Effective mass along ∇x from the ground state's density, in a body-centred tetragonal lattice with space group I4₁/amd

In the infinite continuum, H = −∇² + (∇²√ρ)/√ρ has ground state √ρ, where

ρ = 1 + 0.2 C₁ − 0.8 C₂
C₁ = cos x cos z − sin y sin z
C₂ = cos x sin y sin 2z

The coordinates are the phases of the reciprocal basis vectors, in which ∇² = ∂x² + ∂y² + 0.25∂z². For small k along ∇x the lowest band is φ|k|². Bound φ = m/m*, which is also a mean-field condensate's superfluid fraction at this density.

Bounds are rounded outwards (lower ones down, upper ones up). Percentages come from the printed numbers.

For periodic u, the state √ρ exp(iκ(x + u)) has energy κ²J, where J = ⟨ρ|∇(x + u)|²⟩ is a mean over the cell. The best u is exact to order κ², so φ = min J. Subdividing the cell proves 0.18 ≤ ρ ≤ 2.09, so φ ≥ 0.18. By Cauchy–Schwarz, any conserved current also gives a lower bound. A uniform one gives φ ≥ 1/⟨1/ρ⟩ ≥ 0.87, and straight streamlines (Leggett) the mean of each line's harmonic mean, φ ≥ 0.90. At fixed x, ρ averages to 1, so no u(x) improves on φ ≤ 1.

Any u has a residual r = ∇·ρ∇(x + u), and correcting it would lower J by exactly ⟨r (−∇·ρ∇)⁻¹ r⟩. Replacing ρ there by its extremes puts the minimum between J − R/0.18 and J − R/2.09, where R = ⟨r (−∇²)⁻¹ r⟩. These twelve waves are needed, with −∇²f = tf:

wave | t | mean square
f₁ = sin x cos z | 1.25 | 1/4
f₂ = sin x sin y sin 2z | 3 | 1/8
f₃ = sin x cos 3z | 3.25 | 1/4
f₄ = sin 2x | 4 | 1/2
f₅ = sin 2x cos 2z | 5 | 1/4
f₆ = sin 2x sin y sin z | 5.25 | 1/8
f₇ = sin x cos 2y cos z | 5.25 | 1/8
f₈ = sin 2x sin y sin 3z | 7.25 | 1/8
f₉ = sin x cos 2y cos 3z | 7.25 | 1/8
f₁₀ = sin 2x cos 2y | 8 | 1/4
f₁₁ = sin 2x cos 4z | 8 | 1/4
f₁₂ = sin 2x cos 2y cos 4z | 12 | 1/8

∇x·∇C₁ = −f₁ and ∇x·∇C₂ = −f₂. So u = 0 has r = −0.2 f₁ + 0.8 f₂ and R = 0.2²×(1/4)/1.25 + 0.8²×(1/8)/3 ≈ 0.03467, giving 0.807 ≤ φ ≤ 0.984, which gains nothing from below. Next vary u in f₁ and f₂.

−∇·(C₁∇f₁) = −(3/4) f₂ + (1/2) f₄ + (5/8) f₅
−∇·(C₂∇f₁) = (7/16) f₆ + (11/16) f₈
−∇·(C₁∇f₂) = −(3/8) f₁ + (5/8) f₃ + (7/8) f₆ + (7/8) f₇ + (9/8) f₈ − (9/8) f₉
−∇·(C₂∇f₂) = (1/4) f₄ − (1/2) f₁₀ − (1/2) f₁₁ + (3/4) f₁₂

With coefficients c₁ and c₂, J = 1 + 0.1 c₁ − 0.2 c₂ + 0.3125 c₁² − 0.0375 c₁c₂ + 0.375 c₂². Near its minimum, u = −0.14 f₁ + 0.26 f₂ has J ≈ 0.9668 and
r = −0.0055 f₁ − 0.001 f₂ − 0.0325 f₃ + 0.066 f₄ + 0.0175 f₅ − 0.0945 f₆ − 0.0455 f₇ − 0.1355 f₈ + 0.0585 f₉ − 0.104 f₁₀ − 0.104 f₁₁ + 0.156 f₁₂.
Then R ≈ 0.00221 (its largest parts being 25% from f₄, 15% from f₁₀ and 15% from f₁₁), so 0.954 ≤ φ ≤ 0.966. The best u has the symmetry of ∇x·∇ρ, and all such waves up to a cutoff give:

symmetrized waves in u | J ≤ | φ ≥ | φ ≤ | width/(1 − φ) | time
2 with t ≤ 3 | 0.967 | 0.954 | 0.966 | 34% | 1 ms
5 with t ≤ 5 | 0.9662 | 0.9574 | 0.9655 | 23% | 2 ms
11 with t ≤ 7.25 | 0.9656 | 0.9603 | 0.9652 | 14% | 0.8 ms
26 with t ≤ 13.25 | 0.96448 | 0.96396 | 0.96443 | 1.3% | 0.9 ms
60 with t ≤ 24 | 0.964363 | 0.964271 | 0.964355 | 0.24% | 2 ms
132 with t ≤ 40 | 0.9643406 | 0.9643317 | 0.9643399 | 0.023% | 2 ms
292 with t ≤ 67.25 | 0.96433807 | 0.96433728 | 0.96433800 | 0.0020% | 6 ms

So 1.03698080 ≤ m*/m ≤ 1.03698159. Second order in ρ − 1 gives 1 − 0.03467, which is provably too high, by about 2.8% of 1 − φ. Along ∇z, φ lies in [0.9687, 0.9688], so that direction is lighter.

Changing the modulation gives:

ρ | second order | certified φ
1 + 0.1 C₁ − 0.4 C₂ | 0.9913 | [0.9913, 0.9914]
1 − 0.1 C₁ + 0.4 C₂ | 0.9913 | [0.9909, 0.9910]
1 − 0.8 C₂ | 0.9733 | [0.9716, 0.9717]
1 + 0.2 C₁ | 0.9920 | [0.9919, 0.9920]